Enclosing the natural occupation numbers of 3-aminothiophene

3-Aminothiophene, C₄H₅NS, is the planar ring S–CH–C(NH₂)–CH–CH, numbered 1 to 5 in that order, with N6 on C3. The ring atoms lie on a circle in the yz plane, with z pointing from its centre to S1 and numbers increasing from +z towards +y, and outside bonds are radial (120° angles within substituents). It has S1–C2 = 1.73, C2–C3 = 1.40, C3–C4 = 1.43, C4–C5 = 1.38, C5–S1 = 1.71, C3–N6 = 1.38, C–H = 1.09 and N–H = 1.01 Å. Ĥ is the Coulomb Hamiltonian of 8 π electrons (44 more are frozen) in 6 orbitals: π₁² π₂² π₃² π₄² of Hartree–Fock (RHF) in cc-pVDZ, and the 2 virtual π combinations closest to the STO-3G space. Its rounded integrals define a finite-basis problem, not the continuum one. Energies are in mEh, with totals counted from E(RHF) = −606.337 Eh. The Fock levels are π₁ −537 (26% on C3), π₂ −448 (49% on N6), π₃ −327 (36% on C4), π₄ −277 (29% on C2), π₅ 228 (37% on C5) and π₆ 377 (43% on C3). Percentages are uncertified weights of orbitals on atoms and, below, of vectors in excitations i → a of the RHF determinant (only the largest are listed).

ψ is the lowest of 105 ¹A′ states (in Cs), and n₁ ≥ … ≥ n₆ are the eigenvalues of its spin-summed one-electron density matrix. Given sharp floors L under its energy and β under the next level, bound them from the energies E and occupations of trial states φ: Ritz vectors in the Hartree–Fock determinant's Krylov spaces. Bounds are rounded outwards. Widths are taken from the printed bounds; other table entries, intermediate steps and diagnostics use unrounded values.

As an exception, sums of occupations come from their rounded bounds. The margin (±) from Weyl's inequality is rounded up.

The second ¹A′ level (51% π₄ → π₅), rounded down, is β = 235. A verified Cholesky factorization of Ĥ − β plus a rank-one term proves that only ψ lies below it (this step needs the whole matrix, and is not timed below). A converged Temple bound gives L ≈ −44.438. By Eckart, the angle between φ and ψ has sin²θ ≤ (E − L)/(β − L). Half of any orbital's occupation is a probability, sin²α, and no measurement separates two states by more than their angle, so α moves by at most θ. By min–max this holds for each n_k.

Krylov 2 lies 5.1209 above L, so θ ≤ arcsin √(5.1209/279.438) ≈ 0.1358. Its n₅ = 0.0460 has α = 0.1522, so ψ's lies between 2 sin²(0.1522 − θ) and 2 sin²(0.1522 + θ), in [0.0005, 0.1614]. Its n₄ = 1.9605 has α = 1.4298, so ψ's lies between 2 sin²(1.4298 − θ) and 2 sin²(1.4298 + θ), in [1.850, 2]. Weyl's inequality with the trace distance gives only n₅ = 0.0460 ± 0.271, which does not even prove it positive. The last column divides by the uncertified true n₅ = 0.0765.
φ | dimension | ms to find φ | E − L | θ ≤ | true θ (uncertified) | n₄ of φ | of ψ | n₅ of φ | of ψ | width/n₅
RHF | 1 | <0.1 | 44.4 | 0.411 | 0.25 | 2 | [1.681, 2] | 0 | [0, 0.319] | 4.2
Krylov 2 | 2 | 0.4 | 5.12 | 0.136 | 0.085 | 1.9605 | [1.850, 2] | 0.0460 | [0.0005, 0.1614] | 2.1
Krylov 4 | 4 | 0.6 | 0.222 | 0.0283 | 0.020 | 1.9333 | [1.911, 1.953] | 0.0739 | [0.054, 0.097] | 0.56
Krylov 6 | 6 | 0.7 | 0.0162 | 0.00762 | 0.0053 | 1.9298 | [1.924, 1.936] | 0.0765 | [0.070, 0.083] | 0.17
Krylov 8 | 8 | 0.9 | 0.000602 | 0.00147 | 0.00096 | 1.9297 | [1.9286, 1.9308] | 0.0766 | [0.0754, 0.0777] | 0.030

With Krylov 8's θ ≤ 0.00147:
occupation | φ's natural orbital | in φ | α | in ψ
n₁ | 46% π₂ | 1.9985 | 1.5434 | [1.99833, 1.99866]
n₂ | 46% π₂ | 1.9956 | 1.5240 | [1.99535, 1.99591]
n₃ | 38% π₄ | 1.9558 | 1.4216 | [1.9549, 1.9567]
n₄ | 55% π₃ | 1.9297 | 1.3822 | [1.9286, 1.9308]
n₅ | 100% π₅ | 0.0766 | 0.1969 | [0.0754, 0.0777]
n₆ | 100% π₆ | 0.0438 | 0.1485 | [0.0429, 0.0447]

The weak occupations, from n₅ on, add up to [0.1183, 0.1224], while 8 less the others gives [0.1179, 0.1229]. Between 0.02 and 1.98, a common rule for choosing active orbitals, lie n₃ to n₆, and provably no others. Lowering L by 0.1 would widen n₅ to [0.062, 0.092], by 1 to [0.037, 0.129] and by 10 to [0.0001, 0.2806].